A characteristic polynomial for the Bose–Hubbard model on a tetrahedron

The bonds ⟨ij⟩ are 1–2, 1–3, 1–4, 2–3, 2–4, 3–4. N bosons have H = −Σ t(bᵢ†bⱼ + bⱼ†bᵢ) + Σ U nᵢ(nᵢ − 1)/2. Enclose the lowest eigenvalue E₀ for
  (a) N = 3; t = 3; U = 1
  (b) N = 3; t = 3; U = 20
  (c) N = 3; t = 1; U = −1
  (d) N = 3; t = 2; U = −1

Bounds are rounded outwards (lower ones down, upper ones up). Percentages come from the rounded numbers as printed.

(a) Use the symmetric wavefunction ψ of the N positions, labelled by the sites' occupations. A hop from a site with n bosons then carries a factor n. No off-diagonal element is positive, so by Perron–Frobenius some ground state is nonnegative and has every symmetry. Up to the site permutations (1 2 3 4) and (1 2), the amplitudes (with their weights) are ψ₁ on 3000 (4), ψ₂ on 2100 (36), ψ₃ on 1110 (24). The weight w counts the configurations that share an amplitude, times N!/Π nᵢ!. H is symmetric for the squared norm Σ wψ², and ⟨H⟩ = Σ wψ(Hψ)/Σ wψ². On the amplitudes, H acts as
  (Hψ)₁ = 3ψ₁ − 27ψ₂
  (Hψ)₂ = −3ψ₁ − 11ψ₂ − 12ψ₃
  (Hψ)₃ = −18ψ₂ − 9ψ₃
The sums of the principal minors, size by size, are 3 − 11 − 9 = −17; −114 − 27 − 117 = −258; 378. So q(x) = det(x − H) = x³ + 17x² − 258x − 378.

Expand about a whole number just below the spectrum: q(−27 + u) = u³ − 64u² + 1011u − 702. The roots u are real because H is Hermitian, and positive because the signs alternate. With cₖ the coefficient of uᵏ, Σ 1/u = −c₁/c₀ and Σ 1/u² = (c₁² − 2c₀c₂)/c₀², and each sum exceeds the term of the lowest root. Σ 1/u = 337/234 gives E₀ ≥ −26.3057 (Newton's step), and Σ 1/u² = (1011² − 2·702·64)/702² gives E₀ ≥ −27 + 702/√932265 ≥ −26.2730. The quotient of the sums is a weighted mean of the roots, so E₀ ≤ −27 + 1011·702/932265 ≤ −26.2387. The trial state ψ = (1, 1, 1) has Hψ = (−24, −26, −27) and ⟨H⟩ = (−96 − 936 − 648)/(4 + 36 + 24) = −105/4 = −26.25.

Hence −26.2730 ≤ E₀ ≤ −26.25, a gap of 0.088% of the trial energy's depth below the best unsymmetrized configuration (at 0). Numerically (uncertified) E₀ ≈ −26.2725, so the upper bound has 98% of the slack.

(b) Now
  (Hψ)₁ = 60ψ₁ − 27ψ₂
  (Hψ)₂ = −3ψ₁ + 8ψ₂ − 12ψ₃
  (Hψ)₃ = −18ψ₂ − 9ψ₃
The minors add to 60 + 8 − 9 = 59; 399 − 540 − 288 = −429; −16551. So q(x) = x³ − 59x² − 429x + 16551.

Now q(−18 + u) = u³ − 113u² + 2667u − 675. Σ 1/u = 889/225 gives E₀ ≥ −17.7470, and Σ 1/u² = (2667² − 2·675·113)/675² gives E₀ ≥ −18 + 675/√6960339 ≥ −17.7442. Their quotient gives E₀ ≤ −18 + 2667·675/6960339 ≤ −17.7413. The trial state ψ = (1, 3, 6) has Hψ = (−21, −51, −108) and ⟨H⟩ = (−84 − 5508 − 15552)/(4 + 324 + 864) = −2643/149 ≤ −17.7382.

Hence −17.7442 ≤ E₀ ≤ −17.7413, a gap of 0.016% of the upper bound's depth below the best unsymmetrized configuration (at 0). Numerically E₀ ≈ −17.74414, so the upper bound has 98% of the slack.

(c) Now
  (Hψ)₁ = −3ψ₁ − 9ψ₂
  (Hψ)₂ = −ψ₁ − 5ψ₂ − 4ψ₃
  (Hψ)₃ = −6ψ₂ − 3ψ₃
The minors add to −3 − 5 − 3 = −11; 6 + 9 − 9 = 6; 54. So q(x) = x³ + 11x² + 6x − 54 = (x + 3)(x² + 8x − 18). The lowest root is E₀ = −4 − √34 ≈ −9.8310.

(d) Now
  (Hψ)₁ = −3ψ₁ − 18ψ₂
  (Hψ)₂ = −2ψ₁ − 9ψ₂ − 8ψ₃
  (Hψ)₃ = −12ψ₂ − 6ψ₃
The minors add to −3 − 9 − 6 = −18; −9 + 18 − 42 = −33; 342. So q(x) = x³ + 18x² − 33x − 342.

Now q(−19 + u) = u³ − 39u² + 366u − 76. The roots u are real because H is Hermitian, and positive because the signs alternate. With cₖ the coefficient of uᵏ, Σ 1/u = −c₁/c₀ and Σ 1/u² = (c₁² − 2c₀c₂)/c₀², and each sum exceeds the term of the lowest root. Σ 1/u = 183/38 gives E₀ ≥ −18.7924, and Σ 1/u² = (366² − 2·76·39)/76² gives E₀ ≥ −19 + 76/√128028 ≥ −18.7876. Their quotient gives E₀ ≤ −19 + 366·76/128028 ≤ −18.7827. The trial state ψ = (6, 5, 5) has Hψ = (−108, −97, −90) and ⟨H⟩ = (−2592 − 17460 − 10800)/(144 + 900 + 600) = −2571/137 ≤ −18.7664.

Hence −18.7876 ≤ E₀ ≤ −18.7827, a gap of 0.031% of the upper bound's depth below the best unsymmetrized configuration (at −3). Numerically E₀ ≈ −18.78757, so the upper bound has over 99% of the slack.